Saturation field of competing exchange on a four-coordinated hexagonal net, J = (−2, 1)

Spins 1/2 sit on an infinite four-coordinated hexagonal net. Its 3D cell has three sites (A1 to A3), and A3(0,0,−1) is A3 shifted by (0,0,−1) cells. Each cell's six bonds form two symmetry classes:
class 1, J₁ = −2: A1–A2, A1–A3(0,0,−1), A2–A3 (making chains)
class 2, J₂ = 1: A1–A1(1,1,0), A2–A2(1,0,0), A3–A3(0,1,0) (making chains)
H = Σ J Sᵢ·Sⱼ − h Σ Sᶻᵢ counts each bond once, with ħ = 1. Bound h*, the least h at which the fully polarized state is a ground state.

Bounds are rounded outwards (lower ones down, upper ones up), and a tiny safety margin can shift even round values. Gaps come from the printed bounds.

Let p₁, p₂ average the singlet projector Π = 1/4 − S·S by class, and n average ν = 1/2 − Sᶻ. A cell's energy exceeds the polarized state's by 6p₁ − 3p₂ + 3hn. Since 0 ≤ Πᵢⱼ ≤ νᵢ + νⱼ, and the antiferromagnetic couplings sum to 2 at A1, h* ≤ 2.

Give a magnon, or one flipped spin, the amplitudes u = 7, 4, 7 on A1, A2, A3, changing sign with each step along the second axis. A bond's Π is then (Δu)²/2, and by class Σ(Δu)² is 2 × 3² = 18 and 2 × 14² = 392. So h* ≥ (−2 × 18 + 392)/(2 × 114) = 89/57 > 1.561.

A search for compact bound states of two, three or four magnons found none that beats one magnon.

Spread the coefficients of 6p₁ − 3p₂ + 3hn over a cluster to make an operator W, perhaps with added terms whose weights cancel over equivalent places. If W ≥ 0, then summing its symmetry copies shows that no state lies below the polarized one, so h* ≤ h. Here are four of 45 clusters tried with tuned weights, each the best trade-off of bound and simplicity in its size range:
I, a class-2 bond with one of its six neighbours: A1, A1(1,1,0), A2
II, a 7-site ring: A1, A2, A3, A3(0,1,0), A2(0,1,0), A2(1,1,0), A1(1,1,0)
III, a 7-site ring with two of its 14 neighbours: A1, A2, A3, A3(0,1,0), A2(0,1,0), A2(1,1,0), A1(1,1,0), A1(0,0,1), A3(0,0,−1)
IV, a class-2 bond with four of its six neighbours and six further sites: A1, A1(1,1,0), A2, A3(0,0,−1), A2(1,1,0), A3(1,1,−1), A2(1,0,0), A2(0,1,0), A3(1,0,−1), A3(0,1,−1), A1(1,0,0), A1(0,1,0)
The table has the best h at which a search by Newton's method certified each, to 0.001, with the number of free weights in brackets.
cluster | sites | equal weights | tuned weights | added pair terms | added three-site terms | gap relative to 1.561 | seconds
I | 3 | 2.469 | 2.001 (2) | none free | not run | 28% | 0.3
II | 7 | 2.040 | 1.716 (5) | 1.716 (13) | 1.716 (29) | 9.9% | 2
III | 9 | 2.627 | 1.716 (7) | 1.641 (25) | 1.638 (82) | 4.9% | 7
IV | 12 | 2.030 | 1.716 (5) | 1.562 (23) | not run | 0.064% | 6

At h = 1.72, number the sites of II from 1 to 7 and share out these weights evenly:
Π, class 1, total 6: 3 over 1–2, 2–3; 3 over 4–5, 6–7
Π, class 2, total −3: −2 over 1–7, 3–4; −1 over 5–6
ν, total 5.16: 1.75 over 1, 3; −0.09 over 2; 1.75 over 4, 7; 1.75 over 5, 6
With 1 to 6 flipped spins, W's lowest levels are 0.0010, 0.042, 0.20, 0.41, 1.8, 3.4, and no other sector of flipped spins goes below the least of them. Interval Cholesky factorization proves W ≥ 0.0010 outside the polarized state, where it vanishes, so h* ≤ 1.72. The table's 1.716 comes from a separate certificate at that h, with the weights tuned to seven decimals.

The best upper bound is the table's entry for IV with added pair terms, whose certificate isn't printed. So 1.561 ≤ h* ≤ 1.562. The two sides are only 0.001 apart.